Is Seidl's plan optimal for three electrons with a softened Coulomb repulsion?

On a continuous line, the unit cells from x = 0 to 8 have constant densities ρ = A 0.1, B 0.3, C 0.6, D 0.6, E 0.3, F 0.1, G 0.4, H 0.6. Pairs at distance d repel with w = 1/√(d² + 2.25). V is the least mean repulsion of any plan, a joint distribution of the 3 positions with density ρ.

Bounds on V are rounded outwards (lower ones down, upper ones up), and percentages come from the printed numbers. Numbers after “at least” are rounded down, and those after “within” up, as is the constant κ.

With ∫xρ = 13.1 and ∫x²ρ = 71.80, the mean d² of a pair is at most (71.80 − 171.61/3) ≈ 14.6, which would need a fixed centre of mass. As w is falling and convex in d², V ≥ 0.730.

The running totals of ρ are 0.1, 0.4, 1, 1.6, 1.9, 2, 2.4, 3. Seidl's plan puts particles where they reach t, t + 1 and t + 2, for t uniform in (0, 1), moving linearly through
t | positions | repulsion, at the unrounded positions
0 | 0, 3, 6 | 0.758
0.1 | 1, 3.17, 6.25 | 0.854
0.4 | 2, 3.67, 7 | 0.911
0.6 | 2.33, 4, 7.33 | 0.911
0.9 | 2.83, 5, 7.83 | 0.883
1 | 3, 6, 8 | 0.890
Integrating over t gives V ≤ 0.883481. The plan would be optimal if w were convex in d, but w is concave below d ≈ 1.06. The tangent at d = 1.91 stays under w down to 0, and using it on that stretch makes w convex and gives V ≥ 0.882953. The two differ because neighbours come within 1.67.

A plan on cell centres becomes a continuous one, with the same distances, when all particles slide together across their cells. This one gives V ≤ 0.895:
probability | cells | d | repulsion, rounded
0.1 | ADG | 3, 6, 3 | 0.298 + 0.162 + 0.298 = 0.758
0.3 | BDG | 2, 5, 3 | 0.400 + 0.192 + 0.298 = 0.890
0.2 | CDH | 1, 5, 4 | 0.555 + 0.192 + 0.234 = 0.981
0.3 | CEH | 2, 5, 3 | 0.400 + 0.192 + 0.298 = 0.890
0.1 | CFH | 3, 5, 2 | 0.298 + 0.192 + 0.400 = 0.890

For a lower bound, take any plan and round each coordinate up or down at random, independently and without bias, to a mesh of spacing h. That adds a variance of h²/6 on average, so if w″ ≤ κ the repulsion rises by at most κh²/6 for each pair, or κh²/2 in all. Here w″ peaks at d² = 3.375, and κ = 0.06 suffices. Whatever the plan, each cell's weight goes equally to its ends, giving node occupations m. So for any potential u on the nodes, the rounded plan costs at least the mesh bound, Σmu + min(repulsion − Σu), minimized over all their configurations. For h = 1, with an optimal u rounded:
x = 0, 1, 2, 3, 4, 5, 6, 7, 8: m = 0.05, 0.2, 0.45, 0.6, 0.45, 0.2, 0.25, 0.5, 0.3; u = 0, 0.132, 0.286, 0.471, 0.41, 0.32, 0.32, 0.226, 0.132
Rounded down, Σmu is 0.9188 and the minimum is −0.0333, with particles at 1, 3 and 6.

Finer meshes, with upper bounds from sliding plans across cells of side h (the best of which stands for V in gap/V), give
h | nodes | mesh bound | κh²/2, rounded up | V ≥ | V ≤ | gap/V | time
1 | 9 | 0.885 | 0.030 | 0.855 | 0.895 | 4.5% | 0.01 s
1/2 | 17 | 0.8851 | 0.0075 | 0.8776 | 0.8871 | 1.1% | 0.01 s
1/4 | 33 | 0.88371 | 0.00188 | 0.88183 | 0.88454 | 0.31% | 0.02 s
1/8 | 65 | 0.88356 | 0.00047 | 0.88309 | 0.88373 | 0.072% | 0.05 s
1/16 | 129 | 0.883497 | 0.000118 | 0.883379 | 0.883544 | 0.019% | 0.3 s
1/32 | 257 | 0.883485 | 0.000030 | 0.883455 | 0.883496 | 0.0046% | 1 s

The best of these bounds are 0.883455 ≤ V ≤ 0.883481, so Seidl's plan is within 0.0030%, but not proved optimal. Changing the range in w = 1/√(d² + s), and taking the better of the mesh h = 1/16 and the bounds from Seidl's plan:
s | V ≥ | V ≤ | Seidl's plan | which is
0.25 | 1.0126 | 1.0127 | 1.0127 | optimal, as the tangent at d = 0.64 leaves w unchanged at all its distances
1 | 0.9557 | 0.9558 | 0.9558 | optimal, as the tangent at d = 1.28 leaves w unchanged at all its distances
6.25 | 0.73891 | 0.73897 | 0.74054 | too high by at least 0.21%
20.25 | 0.52850 | 0.52853 | 0.53290 | too high by at least 0.82%